Bounds on Li₂He⁶⁺ (line with spacings R and 2R, R = 1 bohr) carried over from other molecules

Two electrons move in the continuum around fixed nuclei: Li(1), He and Li(2) lie on a line in that order, with spacings R and 2R, where R = 1. In atomic units Ĥ = h₁ + h₂ + 1/r₁₂, with h = −∇²/2 − 3/r_Li(1) − 2/r_He − 3/r_Li(2). Energies omit the nuclear repulsion, 6/1 + 6/2 + 9/3 = 12. The point group is C∞v, of whose rotations about the z axis only multiples of 45° are used to sort the states. How well do certified results for other charges and sizes bound the energy E of its lowest singlet and triplet, with no new integral?

Bounds are rounded outwards (lower ones down, upper ones up), with L/κ and its weighted sum rounded down and the cost of missing charge up. Percentages come from the printed numbers.

Let another molecule have the certified lower bound L, and fit on some of these centres when enlarged κ times. Scaling gives κT − ΣZ/r + 1/r₁₂ ≥ L/κ with its charges Z, where T is the kinetic energy. From a library of solved molecules of comparable charge and size, a linear program picks some, with weights w that use no more repulsion than Ĥ has (Σw ≤ 1), and leave a share t = 1 − Σwκ ≥ 0 of T. If charges totalling z are missing once w is rounded down, they and tT are bounded like a hydrogenic atom, which costs z²/t for singlets and 5z²/(8t) for triplets. Then E is at least Σ wL/κ less that cost. Each row names a molecule, its charges and the centres that it is put on, and κ is the first two centres' distance here over that in the molecule (rounded up if irrational).

singlets of diatomics | L | κ | Z at Li(1) | Z at He | Z at Li(2) | L/κ | w
Li₂⁴⁺ (3, 3) on Li(1), He | −11.539 | 1/2 = 0.5 | 3 | 3 | 0 | −23.078 | 0.064
Li₂⁴⁺ (3, 3) on He, Li(2) | −10.670 | 2/3 = 2/3 | 0 | 3 | 3 | −16.005 | 0.096
Be₂⁶⁺ (4, 4) on Li(1), Li(2) | −18.805 | 3/2.5 = 1.2 | 4 | 0 | 4 | −15.671 | 0.5
Be₂⁶⁺ (4, 4) on He, Li(2) | −18.805 | 2/2.5 = 0.8 | 0 | 4 | 4 | −23.507 | 0.177
B₂⁸⁺ (5, 5) on Li(1), He | −34.558 | 1/1 = 1 | 5 | 5 | 0 | −34.558 | 0.161
weighted sum |  | 0.9986 | 2.997 | 1.993 | 2.996 | −20.5736 | 0.998

With z = 0.003 + 0.007 + 0.004 and t = 0.0014, E ≥ −20.5736 − 0.1400 = −20.7136.

singlets of up to three centres | L | κ | Z at Li(1) | Z at He | Z at Li(2) | L/κ | w
He₃⁴⁺ (2, 2, 2) on Li(1), He, Li(2) | −8.221 | 1/1.25 = 0.8 | 2 | 2 | 2 | −10.277 | 0.2
BeLiH⁶⁺ (3, 1, 4) on Li(1), He, Li(2) | −16.666 | 1/1 = 1 | 3 | 1 | 4 | −16.666 | 16/35
Li₃⁷⁺ (3, 3, 3) on Li(1), He, Li(2) | −19.680 | 1/0.8 = 1.25 | 3 | 3 | 3 | −15.744 | 8/35
BeLiH⁶⁺ (4, 1, 3) on Li(1), He, Li(2) | −17.704 | 1/1 = 1 | 4 | 1 | 3 | −17.704 | 1/35
B₂⁸⁺ (5, 5) on Li(1), He | −32.327 | 1/1.25 = 0.8 | 5 | 5 | 0 | −40.409 | 3/35
weighted sum |  | 1 | 3 | 2 | 3 | −17.2423 | 1

No charge is missing, so E ≥ −17.2423. From above, the library's best singlet trial function for this shape, that of LiHe₂⁵⁺ (3, 2, 2) on Li(1), He, Li(2), with κ = 1, has T ≤ 7.070, 1/r₁₂ ≤ 1.434 and Σ1/r ≥ 4.866 at Li(1), 2.778 at He and 0.747 at Li(2), so E ≤ 7.070 + (1.434 − 3·4.866 − 2·2.778 − 3·0.747) ≤ −13.891.

triplets of diatomics | L | κ | Z at Li(1) | Z at He | Z at Li(2) | L/κ | w
Be₂⁶⁺ (4, 4) on He, Li(2) | −18.805 | 2/2.5 = 0.8 | 0 | 4 | 4 | −23.507 | 0.375
BLi⁶⁺ (5, 3) on Li(1), Li(2) | −19.815 | 3/2.5 = 1.2 | 5 | 0 | 3 | −16.513 | 0.5
B₂⁸⁺ (5, 5) on Li(1), He | −34.001 | 1/1 = 1 | 5 | 5 | 0 | −34.001 | 0.1
weighted sum |  | 1 | 3 | 2 | 3 | −20.4718 | 0.975

No charge is missing, so E ≥ −20.4718.

triplets of up to three centres | L | κ | Z at Li(1) | Z at He | Z at Li(2) | L/κ | w
BeHe₂⁶⁺ (2, 2, 4) on Li(1), He, Li(2) | −15.348 | 1/1 = 1 | 2 | 2 | 4 | −15.348 | 0.5
BeHe₂⁶⁺ (4, 2, 2) on Li(1), He, Li(2) | −16.109 | 1/1 = 1 | 4 | 2 | 2 | −16.109 | 0.5
weighted sum |  | 1 | 3 | 2 | 3 | −15.7285 | 1

No charge is missing, so E ≥ −15.7285. From above, the library's best triplet trial function for this shape, that of Li₂H⁵⁺ (3, 1, 3) on Li(1), He, Li(2), with κ = 1, has T ≤ 8.931, 1/r₁₂ ≤ 0.347 and Σ1/r ≥ 3.301 at Li(1), 1.586 at He and 3.331 at Li(2), so E ≤ 8.931 + (0.347 − 3·3.301 − 2·1.586 − 3·3.331) ≤ −13.790.

Solving this system directly shows the losses. In brackets is each bound's distance from the direct upper bound, relative to the ionization energy (the ion's ground energy, from a separate trial function, less this level's upper bound: −7.728 + 13.945 = 6.217 for ¹Σ⁺, −7.728 + 13.884 = 6.156 for ³Σ⁺):

spin | direct enclosure | direct, without electron repulsion | carried lower bounds | carried upper bound
singlet | [−13.95034, −13.94559] | −15.458 (24%) | −20.7136 (109%), −17.2423 (53%) | −13.891 (0.88%)
triplet | [−13.8845767, −13.8845216] | −14.260 (6.1%) | −20.4718 (107%), −15.7285 (30%) | −13.790 (1.5%)